Closed-form bounds for [6]dendralene in the Hubbard model

The molecule is C₁₂H₁₄, with the SMILES C=CC(=C)C(=C)C(=C)C(=C)C=C. Its 12 carbons, numbered in that order, have one π orbital each, and the 11 bonds are 1–2–3–4, 5–6, 7–8, 9–10, 11–12, 3–5, 5–7, 7–9 and 9–11. The Hamiltonian is H = −t Σ hᵢⱼ + U Σ nᵢ↑nᵢ↓, where hᵢⱼ = Σσ (c†ᵢσ cⱼσ + h.c.) hops along a bond. Here t = 1 and U = 2, so energies are in units of t.

We bracket E₀, the lowest energy of this finite lattice model with 12 π electrons, from the bond graph and its spectrum. Working figures are rounded, while bounds come from interval arithmetic.

Bounds are rounded outwards (lower ones down, upper ones up), and working figures to the nearest. Gaps and percentages come from the printed bounds, and a percentage after “at least” is rounded down.

The graph is bipartite, with the six atoms 1, 3, 6, 7, 10 and 11 on one sublattice and six on the other, so by Lieb's theorem the ground state has spin 0. Its adjacency matrix A has no zero eigenvalues, and the eigenvalues are ±x, where y = x² solves y⁶ − 11y⁵ + 41y⁴ − 63y³ + 41y² − 11y + 1 = 0. So x = 2.2470, 1.8019, 1.2470, 0.8019, 0.5550 and 0.4450. Dropping the repulsion gives E₀ ≥ −2Σx ≥ −14.196.

Langer and Mattis's bound splits H − 6 by spin, into two copies of Tσ + 0.5Σsᵢ(nᵢσ − ½), where Tσ is one spin's hopping and sᵢ = 2nᵢ,−σ − 1 = ±1 is conserved. With s the diagonal matrix of those signs, each is at least −½tr√(A² + 0.25 − 0.5(As + sA)). Changing sign on one sublattice reverses only the last term, so by concavity it can be dropped:
E₀ ≥ 6 − tr√(A² + 0.25) ≈ 6 − 2(2.3020 + 1.8700 + 1.3435 + 0.9450 + 0.7470 + 0.6693) = −9.7536, and the certified bound is E₀ ≥ −9.754.

Counting closed walks avoids the eigenvalues. From tr A² = 22, Jensen's inequality gives E₀ ≥ 6 − 12√(11/6 + 0.25) ≥ −11.321. The graph has 11 bonds, 14 two-bond paths, 16 three-bond paths and four three-armed stars, so tr A⁴ = 2×11 + 4×14 = 78 and tr A⁶ = 2×11 + 12×14 + 6×16 + 12×4 = 334. The Gauss rule with these moments of y = x² has nodes at the roots of 113y² − 573y + 316, 0.6297 and 4.4411, with weights 8.2104 and 3.7896. It can only overestimate √(y + 0.25), whose fourth derivative is negative, so E₀ ≥ −9.909, which recovers 90% of the 1.567 that Jensen lost.

For upper bounds, let the two spins fill the negative levels of −A with opposite staggered potentials ±Δ. At Δ = 0.4, with ω = √(x² + Δ²), each eigenvalue ±x contributes −x²/ω to the hopping energy and Δ/ω to the total staggered moment.

x | eigenvalues | ω | x²/ω | Δ/ω
2.2470 | 2 | 2.2823 | 2.2122 | 0.1753
1.8019 | 2 | 1.8458 | 1.7590 | 0.2167
1.2470 | 2 | 1.3096 | 1.1874 | 0.3054
0.8019 | 2 | 0.8961 | 0.7176 | 0.4464
0.5550 | 2 | 0.6841 | 0.4503 | 0.5847
0.4450 | 2 | 0.5984 | 0.3309 | 0.6684

The hopping energy is −13.3148, and the moment per atom is m = 0.39948. Each atom's double occupancy is (1 − mᵢ²)/4, and uneven moments only lower the total, so this spin-density wave's repulsion is at most 6(1 − m²) ≈ 5.0425, and E₀ ≤ −8.272. A self-consistent unrestricted determinant reaches −8.345, with |n↑ − n↓| = 0.59 (4, 10), 0.58 (6, 8), 0.47 (1, 12), 0.32 (2, 11) and 0.30 (3, 5, 7, 9) on the atoms in brackets.

The free determinant Φ can also be mixed with Σ(nᵢ↑ − ½)(nᵢ↓ − ½)Φ. Φ's bond orders pᵢⱼ = (sign A)ᵢⱼ are 0.906 (1–2), 0.413 (2–3), 0.825 (3–4), 0.377 (3–5), 0.836 (5–6) and 0.383 (5–7) up to symmetry. Before rounding, they have Σp⁴ = 3.4947 over all pairs and Σp³ = 4.0859 over bonds. By Wick's theorem the new state has norm² v = (12 + 2×3.4947)/16 = 1.1868, and lies (14.1956 + 2×4.0859)/(4v) = 4.7117 above Φ. This two-state mixture has about −8.1956 + 2.35585 − √(2.35585² + 4v), and gives E₀ ≤ −9.048.

With the two-state mixture, −9.754 ≤ E₀ ≤ −9.048, a gap of 7.8% of that state's binding energy from separate atoms. A Lanczos vector over 853,776 determinants reaches −9.341, so at least 41% of that gap is on the upper side. Redoing the closed-form constructions at other U, with Δ retuned (to 0, the free determinant, for U ≤ 1), gives:

U | E₀ ≥ | ≤ spin-density wave | ≤ two-state mixture | gap to the best of these
0.5 | −12.806 | −12.695 | −12.757 | 0.38%
1 | −11.622 | −11.195 | −11.435 | 1.6%
4 | −7.278 | −5.001 | −4.793 | 46%
8 | −4.673 | −2.679 | 3.132 | 74%
16 | −2.616 | −1.365 | 18.571 | 92%